A one-dimensional mixture of three Bose gases and two Fermi gases with contact repulsion

Spinless particles fill an infinite line, with ħ = 1, total density 1 and pair potentials λc δ(x − x′). We bound the ground-state energy per particle, E, at λ = 0.05, 0.2, 1 and 10.

Species | Density | Mass | c with A | c with B | c with C | c with D | c with E
A (boson) | 0.2 | 1 | 2 | 1 | 2 | 2 | 0
B (boson) | 0.2 | 0.5 | 1 | 4 | 2 | 4 | 0
C (boson) | 0.1 | 4 | 2 | 2 | 4 | 4 | 3
D (fermion) | 0.4 | 1 | 2 | 4 | 4 | – | 5
E (fermion) | 0.1 | 1.25 | 0 | 0 | 3 | 5 | –

Bounds on E and e(γ) are rounded outwards (lower ones down, upper ones up). Gaps come from the printed numbers.

A Lieb–Liniger gas of density n, inverse mass μ and coupling g has the energy density μn³e(γ)/2, with γ = g/(μn). Here e rises from γ at weak coupling to π²/3, and is enclosed from its integral equation, at the unrounded γ. The lowest state of any symmetry is bosonic, so this is a lower bound for any set of species that share μ and g. Split H into such pieces, where the μ's of those that hold a species add to at most its 1/mass, and the g's of those that hold a pair to at most its λc. The pieces' energies add to a lower bound. Like fermions never meet, so their coupling counts as ∞.

λ | Piece | n | μ | g | γ | e(γ) ≥ | Energy
0.05 | ABCD | 0.9 | 0.034 | 0.05 | 1.63 | 0.9156 | 0.01135
0.05 | ACD | 0.7 | 0.022 | 0.05 | 3.25 | 1.414 | 0.00534
0.05 | BCD | 0.7 | 0.022 | 0.05 | 3.25 | 1.414 | 0.00534
0.05 | CDE | 0.6 | 0.016 | 0.05 | 5.21 | 1.802 | 0.00311
0.05 | BD | 0.6 | 0.031 | 0.1 | 5.38 | 1.828 | 0.00612
0.05 | DE | 0.5 | 0.036 | 0.2 | 11.1 | 2.383 | 0.00536
0.05 | D | 0.4 | 0.839 | ∞ | ∞ | 3.289 | 0.08830
0.05 | E | 0.1 | 0.748 | ∞ | ∞ | 3.289 | 0.00123
So E ≥ 0.1261. Unused coupling: CE 0.1.
0.2 | ABCD | 0.9 | 0.096 | 0.2 | 2.31 | 1.154 | 0.0404
0.2 | ACD | 0.7 | 0.058 | 0.2 | 4.93 | 1.756 | 0.0175
0.2 | BCD | 0.7 | 0.058 | 0.2 | 4.93 | 1.756 | 0.0175
0.2 | CDE | 0.6 | 0.038 | 0.2 | 8.77 | 2.215 | 0.0091
0.2 | BD | 0.6 | 0.13 | 0.4 | 5.13 | 1.789 | 0.0251
0.2 | DE | 0.5 | 0.14 | 0.8 | 11.4 | 2.402 | 0.0210
0.2 | D | 0.4 | 0.48 | ∞ | ∞ | 3.289 | 0.0505
0.2 | E | 0.1 | 0.622 | ∞ | ∞ | 3.289 | 0.0010
So E ≥ 0.182. Unused coupling: CE 0.4.
1 | ABCD | 0.9 | 0.24 | 1 | 4.63 | 1.705 | 0.1492
1 | ACD | 0.7 | 0.0092 | 0.083 | 12.9 | 2.480 | 0.0039
1 | AD | 0.6 | 0.13 | 0.84 | 10.8 | 2.362 | 0.0332
1 | BD | 0.6 | 0.45 | 2.85 | 10.6 | 2.348 | 0.1141
1 | DE | 0.5 | 0.165 | 5 | 60.6 | 3.083 | 0.0318
1 | A | 0.2 | 0.6208 | 0.077 | 0.620 | 0.4374 | 0.0011
1 | B | 0.2 | 1.31 | 0.15 | 0.573 | 0.4096 | 0.0021
1 | C | 0.1 | 0.0008 | 2.917 | 36500 | 3.288 | 1×10⁻⁶
1 | D | 0.4 | 0.0058 | ∞ | ∞ | 3.289 | 0.0006
1 | E | 0.1 | 0.635 | ∞ | ∞ | 3.289 | 0.0010
So E ≥ 0.337. Unused coupling: AC 0.917, AD 0.077, BC 1, BD 0.15, CD 2.917, CE 3.
10 | ABCD | 0.9 | 0.25 | 3.1 | 13.8 | 2.521 | 0.230
10 | ABD | 0.8 | 0.75 | 6.89 | 11.5 | 2.405 | 0.462
10 | B | 0.2 | 1 | 30.01 | 150 | 3.203 | 0.013
10 | E | 0.1 | 0.8 | ∞ | ∞ | 3.289 | 0.001
So E ≥ 0.70. Unused coupling: AA 10.01, AB 0.01, AC 16.9, AD 10.01, BC 16.9, BD 30.01, CC 36.9, CD 36.9, CE 30, DE 50.

From above, a group of species shares one Lieb–Liniger wavefunction, with μ averaged over its particles and g over its pairs. Groups that overlap are independent, and add the mean field λc n n′ for each two of their species. Separate domains divide the line; n is then the density inside one, and its energy is weighted by its share.

λ | Group | Domain (share) | n | μ | g | γ | e(γ) ≤ | Energy
0.05 | AC | 1 (1) | 0.3 | 0.75 | 1/9 | 0.494 | 0.3622 | 0.00367
0.05 | B | 1 (1) | 0.2 | 2 | 0.2 | 0.500 | 0.3660 | 0.00293
0.05 | D | 1 (1) | 0.4 | 1 | ∞ | ∞ | 3.290 | 0.10528
0.05 | E | 1 (1) | 0.1 | 0.8 | ∞ | ∞ | 3.290 | 0.00132
Mean field adds 0.04750, so E ≤ 0.1607.
0.2 | AC | 1 (1) | 0.3 | 0.75 | 4/9 | 1.98 | 1.042 | 0.0106
0.2 | B | 1 (1) | 0.2 | 2 | 0.8 | 2.00 | 1.051 | 0.0084
0.2 | D | 1 (1) | 0.4 | 1 | ∞ | ∞ | 3.290 | 0.1053
0.2 | E | 1 (1) | 0.1 | 0.8 | ∞ | ∞ | 3.290 | 0.0013
Mean field adds 0.1900, so E ≤ 0.316.
1 | A | 1 (0.34) | 10/17 | 1 | 2 | 3.40 | 1.453 | 0.0503
1 | B | 1 (0.34) | 10/17 | 2 | 4 | 3.40 | 1.453 | 0.1006
1 | E | 1 (0.34) | 5/17 | 0.8 | ∞ | ∞ | 3.290 | 0.0114
1 | C | 2 (0.08) | 1.25 | 0.25 | 4 | 12.8 | 2.477 | 0.0484
1 | D | 3 (0.58) | 20/29 | 1 | ∞ | ∞ | 3.290 | 0.3130
Mean field adds 0.1176, so E ≤ 0.642.
10 | AB | 1 (0.47) | 40/47 | 1.5 | 20 | 15.7 | 2.597 | 0.564
10 | E | 1 (0.47) | 10/47 | 0.8 | ∞ | ∞ | 3.290 | 0.006
10 | C | 2 (0.07) | 10/7 | 0.25 | 40 | 112 | 3.176 | 0.081
10 | D | 3 (0.46) | 20/23 | 1 | ∞ | ∞ | 3.290 | 0.498
So E ≤ 1.15.

Method | λ = 0.05 | λ = 0.2 | λ = 1 | λ = 10
E ≥, pieces of one species (0.05 s per λ) | 0.1112 | 0.119 | 0.134 | 0.14
E ≥, pieces of up to two species (0.1 s) | 0.1192 | 0.155 | 0.268 | 0.42
E ≥, pieces of up to three species (0.2 s) | 0.1251 | 0.179 | 0.334 | 0.66
E ≥, pieces of up to four species (0.3 s) | 0.1261 | 0.182 | 0.337 | 0.70
E ≥, pieces of up to five species (0.2 s) | 0.1261 | 0.182 | 0.337 | 0.70
E ≤, all independent | 0.1608 | 0.318 | 1.125 | 10.05
E ≤, one group | 1.8177 | 1.818 | 1.818 | 1.82
E ≤, all apart | 0.3888 | 0.587 | 1.000 | 1.56
E ≤, best grouping | 0.1607 | 0.316 | 0.642 | 1.15
best gap/upper bound | 22% | 42% | 48% | 39%